Which solvable potential comes closest to a sum of two powers?

In the continuum in three dimensions, H = −∇² + V(r) (ħ = 1, mass ½), with V(r) = r − 15/√r. With n radial nodes, bound the levels (n = 0, ℓ = 3), (n = 1, ℓ = 2), (n = 2, ℓ = 1) and (n = 0, ℓ = 6) by pointwise comparison with solvable potentials. Errors, in brackets, are relative to the kinetic energy.

Bounds are rounded outwards (lower ones down, upper ones up). Errors and the gap come from the printed numbers.

Let U be V plus the centrifugal term. If U − W ≥ c everywhere, min–max puts each level above c plus W's level, and U − W ≤ c puts it below. Each c is proved in interval arithmetic, for rounded parameters. Only some of the forms tried are listed. On each side the last is the best, leaving aside any that barely improves on a simpler one. Errors are measured from the middle of the node count's interval.

For n = 0, ℓ = 3, U = r − 15/√r + 12/r², and a validated node count gives −4.2688 < E < −4.2687, with a kinetic energy near 3.70.
- The Coulomb form, W = s(s − 1)/r² − b/r, has the level −b²/(2n + 2s)². With s = 4 and b = 15.2: W = 12/r² − 15.2/r and U − W ≥ −1.013, tightest at r ≈ 2.1. Adding −(15.2/8)² ≈ −3.610 gives E ≥ −4.63 (9.8%).
- The Pöschl–Teller form, W = α²s(s − 1)/sinh²(αr) − α²b(b + 1) sech²(αr), has the level −α²(b − s − 2n)² if b > s + 2n. With α = 0.34, s = 3.27 and b = 8.56: W = 0.85808724/sinh²(0.34r) − 9.45996416 sech²(0.34r) and U − W ≥ −1.0708, tightest at r ≈ 1.5 and 2.8. Adding −(0.34·5.29)² ≈ −3.2350 gives E ≥ −4.306 (1.0%).
- From below, the search found no gain from moving s away from 4 in the Coulomb form.
- The oscillator form, W = s(s − 1)/r² + b²r², has the level b(4n + 2s + 1). With s = 4 and b = 0.812: W = 12/r² + 0.659344r² and U − W ≤ −11.076, tightest at r ≈ 2.3. Adding 0.812·9 ≈ 7.308 gives E ≤ −3.76 (14%).
- The trigonometric Rosen–Morse form, W = s(s − 1)α²/sin²(αr) − bα cot(αr), has the level −b²/(2n + 2s)² + α²(n + s)² inside a wall at π/α. With α = 0.37, s = 4.56 and b = 15.3: W = 2.22237984/sin²(0.37r) − 5.661 cot(0.37r) and U − W ≤ −4.2822, tightest at r ≈ 2.8. Adding 1.6872² − (15.3/9.12)² ≈ 0.0322 gives E ≤ −4.250 (0.51%).
- From above, the search found no gain from moving s away from 4 in the oscillator form.
The gap is 1.5%. This is how far the two best curves lie from U:
r | 1.1 | 1.6 | 2.2 | 2.9 | 3.8
probability inside r | 2% | 14% | 48% | 83% | 98%
Pöschl–Teller, below | 0.1808 | 0.0026 | 0.0182 | 0.0029 | 0.1730
trigonometric Rosen–Morse, above | 0.0521 | 0.0075 | 0.0098 | 0.0015 | 0.1240

For n = 1, ℓ = 2, U = r − 15/√r + 6/r², and a validated node count gives −3.5687 < E < −3.5686, with a kinetic energy near 3.83.
- Coulomb, with s = 3 and b = 15.3: W = 6/r² − 15.3/r and U − W ≥ −0.966, tightest at r ≈ 2.1. Adding −(15.3/8)² ≈ −3.658 gives E ≥ −4.63 (28%).
- Pöschl–Teller, with α = 0.37, s = 2.34 and b = 8.5: W = 0.42926364/sinh²(0.37r) − 11.054675 sech²(0.37r) and U − W ≥ −1.333, tightest at r ≈ 0.96 and 3.2. Adding −(0.37·4.16)² ≈ −2.369 gives E ≥ −3.71 (3.7%).
- Oscillator, with s = 3 and b = 0.665: W = 6/r² + 0.442225r² and U − W ≤ −9.626, tightest at r ≈ 2.9. Adding 0.665·11 ≈ 7.315 gives E ≤ −2.31 (33%).
- Trigonometric Rosen–Morse, with α = 0.38, s = 3.6 and b = 14.4: W = 1.351584/sin²(0.38r) − 5.472 cot(0.38r) and U − W ≤ −4.1088, tightest at r ≈ 3.2. Adding 1.748² − (14.4/9.2)² ≈ 0.6056 gives E ≤ −3.503 (1.7%).

For n = 2, ℓ = 1, U = r − 15/√r + 2/r², and a validated node count gives −2.879 < E < −2.878, with a kinetic energy near 3.95.
- Coulomb, with s = 2 and b = 15.3: W = 2/r² − 15.3/r and U − W ≥ −0.966, tightest at r ≈ 2.1. Adding −(15.3/8)² ≈ −3.658 gives E ≥ −4.63 (44%).
- Pöschl–Teller, with α = 0.42, s = 1.4 and b = 8.38: W = 0.098784/sinh²(0.42r) − 13.86581616 sech²(0.42r) and U − W ≥ −1.736, tightest at r ≈ 0.56 and 3.4. Adding −(0.42·2.98)² ≈ −1.567 gives E ≥ −3.31 (11%).
- Oscillator, with s = 2 and b = 0.577: W = 2/r² + 0.332929r² and U − W ≤ −8.581, tightest at r ≈ 3.3. Adding 0.577·13 ≈ 7.501 gives E ≤ −1.08 (46%).
- Trigonometric Rosen–Morse, with α = 0.4, s = 2.6 and b = 12.7: W = 0.6656/sin²(0.4r) − 5.08 cot(0.4r) and U − W ≤ −4.159, tightest at r ≈ 3.6. Adding 1.84² − (12.7/9.2)² ≈ 1.480 gives E ≤ −2.67 (5.3%).

For n = 0, ℓ = 6, U = r − 15/√r + 42/r², and a validated node count gives −0.26185 < E < −0.26184, with a kinetic energy near 3.85.
- Coulomb, with s = 7 and b = 27.2: W = 42/r² − 27.2/r and U − W ≥ 3.249, tightest at r ≈ 3.6. Adding −(27.2/14)² ≈ −3.775 gives E ≥ −0.53 (7.0%).
- Pöschl–Teller, with α = 0.19, s = 6.08 and b = 17: W = 1.11499904/sinh²(0.19r) − 11.0466 sech²(0.19r) and U − W ≥ 4.031, tightest at r ≈ 2.6 and 4.3. Adding −(0.19·10.92)² ≈ −4.3048 gives E ≥ −0.274 (0.32%).
- Oscillator, with s = 7 and b = 0.507: W = 42/r² + 0.257049r² and U − W ≤ −7.604, tightest at r ≈ 3.9. Adding 0.507·15 ≈ 7.605 gives E ≤ 0.01 (7.1%).
- Trigonometric Rosen–Morse, with α = 0.23, s = 8.29 and b = 28.6: W = 3.19696389/sin²(0.23r) − 6.578 cot(0.23r) and U − W ≤ −0.91356, tightest at r ≈ 2.9. Adding 1.9067² − (28.6/16.58)² ≈ 0.65998 gives E ≤ −0.2535 (0.22%).

By these comparisons, the step from (n = 0, ℓ = 3) up to (n = 1, ℓ = 2) is between 0.54 and 0.81, which proves their order.